Stacking of close-packed layers, with J₁, J₂, J₃, J₄ and K

An infinite stack of close-packed layers has each layer in position A, B or C, unlike the one below. Let σᵢ = +1 if the step to layer i is A→B, B→C or C→A, and −1 otherwise. The energy is the sum over i of w = −J₁σᵢ₋₁σᵢ − J₂σᵢ₋₂σᵢ − J₃σᵢ₋₃σᵢ − J₄σᵢ₋₄σᵢ − Kσᵢ₋₅σᵢ₋₃σᵢ₋₂σᵢ. Bound the least energy per layer, E₀, over all sequences, for (J₁, J₂, J₃, J₄, K) = (3, −6, 4, −2, −4), (1, 3, −2, −1, −2) and (−2, 1, 1, −1, 2).

Call a layer h if its two neighbours have the same position, and c otherwise. Then σ changes sign exactly at the h layers, so the letters fix every term. A sequence is a walk v → v′ on 16 states, the last four symbols, and w(x) is the cost of appending x. For any function u, u(v′) − u(v) telescopes, so E₀ ≥ min [w + u(v′) − u(v)] over all steps. Any cycle's mean cost is an upper bound, and the best u reaches the minimum mean cycle.

For (3, −6, 4, −2, −4), no step is cheaper than appending c to hhhh, so E₀ ≥ −3 − 6 − 4 − 2 − 4 = −19. Let fₖ(v) = min [w + fₖ₋₁(v′)], with f₀ = 0, be the least cost of k steps from v.

v | w(c) | w(h) | f₁ | f₂ | f₃ | f₄ | f₅ | f₆ | f₇ | f₈ | f₉ | f₁₀
cccc | 5 | −5 | −5 | −16 | −25 | −26 | −33 | −38 | −45 | −50 | −51 | −58
ccch | −11 | 11 | −11 | −20 | −21 | −28 | −33 | −40 | −45 | −46 | −53 | −54
cchc | 9 | −9 | −9 | −10 | −17 | −22 | −29 | −34 | −35 | −42 | −43 | −54
cchh | −15 | 15 | −15 | −20 | −27 | −28 | −33 | −36 | −41 | −52 | −61 | −62
chcc | −7 | 7 | −7 | −10 | −15 | −26 | −35 | −36 | −43 | −48 | −55 | −60
chch | 1 | −1 | −1 | −8 | −13 | −20 | −25 | −26 | −33 | −34 | −45 | −54
chhc | 5 | −5 | −5 | −12 | −13 | −18 | −21 | −26 | −37 | −46 | −47 | −54
chhh | −11 | 11 | −11 | −24 | −31 | −32 | −37 | −40 | −45 | −56 | −65 | −66
hccc | −3 | 3 | −3 | −8 | −19 | −28 | −29 | −36 | −41 | −48 | −53 | −54
hcch | −3 | 3 | −3 | −12 | −17 | −24 | −25 | −32 | −37 | −38 | −49 | −58
hchc | 1 | −1 | −1 | −6 | −9 | −14 | −25 | −34 | −35 | −42 | −47 | −54
hchh | −7 | 7 | −7 | −12 | −19 | −24 | −25 | −30 | −33 | −44 | −53 | −58
hhcc | 1 | −1 | −1 | −4 | −13 | −18 | −27 | −28 | −35 | −40 | −47 | −52
hhch | −7 | 7 | −7 | −8 | −13 | −16 | −21 | −32 | −41 | −42 | −49 | −54
hhhc | 13 | −13 | −13 | −20 | −21 | −26 | −29 | −34 | −45 | −54 | −55 | −62
hhhh | −19 | 19 | −19 | −32 | −39 | −40 | −45 | −48 | −53 | −64 | −73 | −74

Cutting the walk into free pieces of k steps gives E₀ ≥ min fₖ/k = −19, −16, −13, −10, −9, −8, −53/7, −8, −73/9, −37/5. Karp's algorithm finds the cycle (cccchchhch) = 30R, which gives E₀ ≤ −27/5, leaving gaps of 56%, 43%, 31%, 19%, 15%, 11%, 8.9%, 11%, 11%, 8.2%. Gaps are relative to the full range of the energy per layer, from the minimum to the maximum mean cycle, 122/5. Take u = min [fₖ + (27/5)k] over k = 0 to 10. Then no excess Δ = w + u(v′) − u(v) + 27/5 is negative:

v | u | Δ(c) | Δ(h)
cccc | −44/5 | 52/5 | 0
ccch | −46/5 | 0 | 66/5
cchc | −18/5 | 10 | 0
cchh | −62/5 | 0 | 82/5
chcc | −8 | 0 | 82/5
chch | 0 | 24/5 | 0
chhc | −14/5 | 66/5 | 0
chhh | −82/5 | 0 | 42/5
hccc | −32/5 | 0 | 28/5
hcch | −4 | 14/5 | 0
hchc | −8/5 | 0 | 6
hchh | −22/5 | 0 | 2/5
hhcc | 0 | 0 | 2/5
hhch | −16/5 | 0 | 56/5
hhhc | −54/5 | 146/5 | 0
hhhh | −122/5 | 0 | 122/5

Δ vanishes along hhch → hchc → chcc → hccc → cccc → ccch → cchc → chch → hchh → chhc → hhch, which repeats (cccchchhch), the polytype 30R with layers ABCABCBABACABCABACACBCABCACBCB, so E₀ = (J₂ + J₄ + 3K − J₁ − J₃)/5 = −27/5. No other cycle ties. A cheapest fault, …(cccchchhch) cccchchhhch (cccchchhch)…, pays 2/5 on hchh → chhh. Now vary K alone. As E₀ is concave, certificates at the crossings and limits (not shown) prove the whole table.

a ground state | E₀ | range
(cccchchhhhch) = 36R | (3K − 2)/3 | K ≤ −47/6
(cccchchhhch) = 22H | (9K − 23)/11 | −47/6 ≤ K ≤ −25/6
(cccchchhch) = 30R | (3K − 15)/5 | −25/6 ≤ K ≤ −5/2
(chchh) = 10H | (−25 − K)/5 | −5/2 ≤ K ≤ −5/6
(chh) = 9R | (−17 − 3K)/3 | K ≥ −5/6

For (1, 3, −2, −1, −2), no step is cheaper than appending c to hchc, so E₀ ≥ −1 − 3 − 2 − 1 − 2 = −9.

v | w(c) | w(h) | f₁ | f₂ | f₃ | f₄
cccc | 1 | −1 | −1 | −4 | −9 | −14
ccch | −3 | 3 | −3 | −8 | −13 | −16
cchc | −5 | 5 | −5 | −10 | −13 | −14
cchh | 3 | −3 | −3 | −8 | −9 | −10
chcc | −5 | 5 | −5 | −8 | −9 | −12
chch | 3 | −3 | −3 | −10 | −15 | −16
chhc | −7 | 7 | −7 | −8 | −11 | −12
chhh | 5 | −5 | −5 | −6 | −7 | −8
hccc | −3 | 3 | −3 | −4 | −7 | −12
hcch | 1 | −1 | −1 | −4 | −9 | −12
hchc | −9 | 9 | −9 | −14 | −17 | −18
hchh | 7 | −7 | −7 | −12 | −13 | −14
hhcc | −1 | 1 | −1 | −4 | −5 | −8
hhch | −1 | 1 | −1 | −10 | −15 | −18
hhhc | −3 | 3 | −3 | −4 | −7 | −12
hhhh | 1 | −1 | −1 | −2 | −3 | −6

So E₀ ≥ min fₖ/k = −9, −7, −17/3, −9/2. Karp's algorithm finds the cycle (cccch) = 10H, which gives E₀ ≤ −17/5, leaving gaps of 60%, 38%, 24%, 12%. Gaps are relative to the full range, 47/5. Take u = min [fₖ + (17/5)k] over k = 0 to 4. Then no excess Δ = w + u(v′) − u(v) + 17/5 is negative:

v | u | Δ(c) | Δ(h)
cccc | −2/5 | 22/5 | 0
ccch | −14/5 | 0 | 8
cchc | −16/5 | 0 | 34/5
cchh | −6/5 | 4 | 0
chcc | −8/5 | 0 | 10
chch | −24/5 | 4 | 0
chhc | −18/5 | 0 | 46/5
chhh | −8/5 | 10 | 0
hccc | 0 | 0 | 18/5
hcch | 0 | 6/5 | 6/5
hchc | −36/5 | 0 | 74/5
hchh | −26/5 | 12 | 0
hhcc | 0 | 12/5 | 22/5
hhch | −24/5 | 0 | 4
hhhc | 0 | 2/5 | 8/5
hhhh | 0 | 22/5 | 12/5

Δ vanishes along ccch → cchc → chcc → hccc → cccc → ccch, which repeats (cccch), the polytype 10H with layers ABCABCBACB, so E₀ = (J₃ + 3J₄ + 3K − 3J₁ − J₂)/5 = −17/5. No other cycle ties. A cheapest fault, …(cccch) ccch (cccch)…, pays 18/5 on hccc → ccch. Now vary J₂ alone.

a ground state | E₀ | range
(ch) = 4H | 3 + J₂ | J₂ ≤ −19/2
(cchch) = 15R | (3J₂ − 4)/5 | −19/2 ≤ J₂ ≤ −9/2
(ccchch) = 18R | (J₂ − 6)/3 | −9/2 ≤ J₂ ≤ −3/2
(cccch) = 10H | (−14 − J₂)/5 | −3/2 ≤ J₂ ≤ 6
(h) = 2H | 2 − J₂ | J₂ ≥ 6

For (−2, 1, 1, −1, 2), no step is cheaper than appending h to hhch, so E₀ ≥ −2 − 1 − 1 − 1 − 2 = −7.

v | w(c) | w(h) | f₁ | f₂ | f₃ | f₄
cccc | −1 | 1 | −1 | −4 | −9 | −10
ccch | 5 | −5 | −5 | −10 | −11 | −12
cchc | −1 | 1 | −1 | −2 | −3 | −8
cchh | 5 | −5 | −5 | −6 | −7 | −14
chcc | 1 | −1 | −1 | −2 | −7 | −12
chch | 3 | −3 | −3 | −4 | −7 | −14
chhc | 5 | −5 | −5 | −12 | −13 | −16
chhh | −1 | 1 | −1 | −2 | −9 | −10
hccc | 3 | −3 | −3 | −8 | −13 | −14
hcch | 1 | −1 | −1 | −6 | −7 | −8
hchc | 3 | −3 | −3 | −6 | −7 | −10
hchh | 1 | −1 | −1 | −4 | −11 | −12
hhcc | −3 | 3 | −3 | −6 | −11 | −16
hhch | 7 | −7 | −7 | −8 | −11 | −18
hhhc | 1 | −1 | −1 | −8 | −9 | −12
hhhh | 3 | −3 | −3 | −6 | −9 | −12

So E₀ ≥ min fₖ/k = −7, −6, −13/3, −9/2. Karp's algorithm finds the cycle (chh) = 9R, which gives E₀ ≤ −11/3, leaving gaps of 50%, 35%, 10%, 13%. Gaps are relative to the full range, 20/3. Take u = min [fₖ + (11/3)k] over k = 0 to 4. Then no excess Δ = w + u(v′) − u(v) + 11/3 is negative:

v | u | Δ(c) | Δ(h)
cccc | 0 | 8/3 | 2
ccch | −8/3 | 34/3 | 0
cchc | 0 | 8/3 | 14/3
cchh | −4/3 | 16/3 | 0
chcc | 0 | 8/3 | 8/3
chch | 0 | 20/3 | 2/3
chhc | −14/3 | 12 | 0
chhh | 0 | 2 | 14/3
hccc | −2 | 26/3 | 0
hcch | 0 | 14/3 | 4/3
hchc | 0 | 20/3 | 2/3
hchh | 0 | 0 | 8/3
hhcc | −4/3 | 0 | 8
hhch | −10/3 | 14 | 0
hhhc | −2/3 | 4 | 0
hhhh | 0 | 6 | 2/3

Δ vanishes along hchh → chhc → hhch → hchh, which repeats (chh), the polytype 9R with layers ABCBCACAB, so E₀ = (J₁ + J₂ − 3J₃ + J₄ − 3K)/3 = −11/3. No other cycle ties. A cheapest fault, …(chh) hchh (chh)…, pays 8/3 on hchh → chhh and 2 on chhh → hhhc, or 14/3 in all. Now vary J₄ alone.

a ground state | E₀ | range
(chhh) = 8H | (2J₄ − 3)/2 | J₄ ≤ −11/4
(chh) = 9R | (J₄ − 10)/3 | −11/4 ≤ J₄ ≤ −1/2
(h) = 2H | −4 − J₄ | J₄ ≥ −1/2